An electron around a charged core in a spherical shell: local-energy bounds

In effective atomic units, H = −½∇² + 1/r acts in the 3D continuum region 0.5 < r < 2, with ψ = 0 on both walls. Bound E, the lowest level with ℓ = 2, from both sides. Levels are counted within that sector.

Bounds, including intermediate ones, are rounded outwards (lower ones down, upper ones up). Gaps and shortfalls come from the printed numbers.

Since 1/r ≥ 0.5, and the lowest level without it is at least 4.289, E ≥ 4.789.

Put r = 0.5 + 1.5x and write the radial function as f(x)/r. On 0 < x < 1,
  Hf = [−(2 + 12x + 18x²)f″ + (126 + 54x)f]/(9 + 54x + 81x²).
The boundary conditions are f(0) = 0 and f(1) = 0. If f > 0 inside, E lies between the extremes of the local energy e = Hf/f (Barta). For e to stay finite, f needs f″(0) = 0 and f″(1) = 0.

For f = a₀ + a₁x + a₂x² + a₃x³ + a₄x⁴ that means a₀ = 0, a₂ = 0, a₀ + a₁ + a₂ + a₃ + a₄ = 0 and a₂ + 3a₃ + 6a₄ = 0, so f = x − 2x³ + x⁴ = x(1 − x)(1 + x − x²). Then e = (50 + 108x + 48x² − 18x³)/(3 + 21x + 42x² + 9x³ − 27x⁴), which is least near x = 0.91 and greatest at x = 0, so 3.8 ≤ E ≤ 50/3.

Degree 6 allows:
  f = x(1 − x)(1 + x + 7x² − 11x³ + 4x⁴) = x + 6x³ − 18x⁴ + 15x⁵ − 4x⁶,
  f′ = 1 + 18x² − 72x³ + 75x⁴ − 24x⁵,
  f″ = 36x − 216x² + 300x³ − 120x⁴,
  (9 + 54x + 81x²)·Hf = 54x + 54x² + 2100x³ − 1416x⁴ − 3042x⁵ + 2466x⁶ − 216x⁷,
  e = (18 + 36x + 736x² + 264x³ − 750x⁴ + 72x⁵)/(3 + 21x + 66x² + 120x³ + 3x⁴ − 225x⁵ + 108x⁶).
Expand both polynomials in x^j(1 − x)^(6 − j):
j | numerator | denominator | ratio
0 | 18 | 3 | 6.00
1 | 144 | 39 | 3.69
2 | 1186 | 216 | 5.49
3 | 3928 | 654 | 6.01
4 | 5088 | 1014 | 5.02
5 | 2596 | 528 | 4.92
6 | 376 | 96 | 3.92
The denominators are positive, so f has no other zero and e is a weighted mean of the ratios. Rows 1 and 3 prove 3.69 ≤ E ≤ 6.01.

Degree 10 does better:
  f = x(1 − x)(3 + 3x + 23x² − 54x³ + 105x⁴ − 167x⁵ + 150x⁶ − 69x⁷ + 13x⁸) = 3x + 20x³ − 77x⁴ + 159x⁵ − 272x⁶ + 317x⁷ − 219x⁸ + 82x⁹ − 13x¹⁰,
  f′ = 3 + 60x² − 308x³ + 795x⁴ − 1632x⁵ + 2219x⁶ − 1752x⁷ + 738x⁸ − 130x⁹,
  f″ = 120x − 924x² + 3180x³ − 8160x⁴ + 13314x⁵ − 12264x⁶ + 5904x⁷ − 1170x⁸,
  (9 + 54x + 81x²)·Hf = 138x + 570x² + 5088x³ − 13830x⁴ + 29928x⁵ − 14046x⁶ − 79038x⁷ + 141768x⁸ − 93726x⁹ + 23850x¹⁰ − 702x¹¹,
  e = (46 + 236x + 1932x² − 2678x³ + 7298x⁴ + 2616x⁵ − 23730x⁶ + 23526x⁷ − 7716x⁸ + 234x⁹)/(9 + 63x + 204x² + 333x³ − 36x⁴ − 69x⁵ + 279x⁶ − 2016x⁷ + 2847x⁸ − 1629x⁹ + 351x¹⁰).
Expand both polynomials in x^j(1 − x)^(10 − j):
j | numerator | denominator | ratio
0 | 46 | 9 | 5.111
1 | 696 | 153 | 4.549
2 | 6126 | 1176 | 5.209
3 | 26794 | 5313 | 5.043
4 | 72132 | 15189 | 4.749
5 | 139686 | 28338 | 4.929
6 | 179726 | 35157 | 5.112
7 | 140532 | 27141 | 5.178
8 | 64536 | 12621 | 5.113
9 | 16622 | 3192 | 5.207
10 | 1764 | 336 | 5.250
Rows 1 and 10 prove 4.549 ≤ E ≤ 5.250. Subdivision sharpens that to 4.904 ≤ E ≤ 5.250, with e least near x = 0.06.

The next level in the sector is Δ ≈ 7.27 higher. Polynomials fitted to flatten e about a numerical solution's energy, checked exactly, give:
degree | lower | upper | gap/Δ | seconds
6 | 4.5 | 5.7 | 0.17 | 0.008
8 | 4.89 | 5.28 | 0.054 | 0.01
10 | 5.041 | 5.107 | 0.0091 | 0.02
12 | 5.067 | 5.079 | 0.0017 | 0.02
15 | 5.07235 | 5.07310 | 1.0e-4 | 0.03
18 | 5.072698 | 5.072744 | 6.3e-6 | 0.03
22 | 5.07272025 | 5.07272120 | 1.3e-7 | 0.05

At E ≈ 5.073 the eigenfunction's series begins x + 6.70x³ − 29.3x⁴ + 90.4x⁵, and f/3 begins x + 6.67x³ − 25.7x⁴ + 53x⁵. The printed f of degree 10 has ⟨r⟩ ≈ 1.343, against 1.338 for the eigenfunction (both uncertified). Its bounds are 0.048 Δ apart, while its mean energy is only 1.0e-4 Δ above E (from unrounded values). The comparison bound falls short of the best upper bound by 0.039 Δ (potential's minimum).

Local-energy bounds on the lowest level at four values of ℓ:
ℓ | lower | upper
0 | 3.0300 | 3.0301
1 | 3.7426 | 3.7427
2 | 5.0727 | 5.0728
3 | 6.8902 | 6.8903
So E lies above the lowest levels of ℓ = 0 and 1, and below every level of ℓ = 3.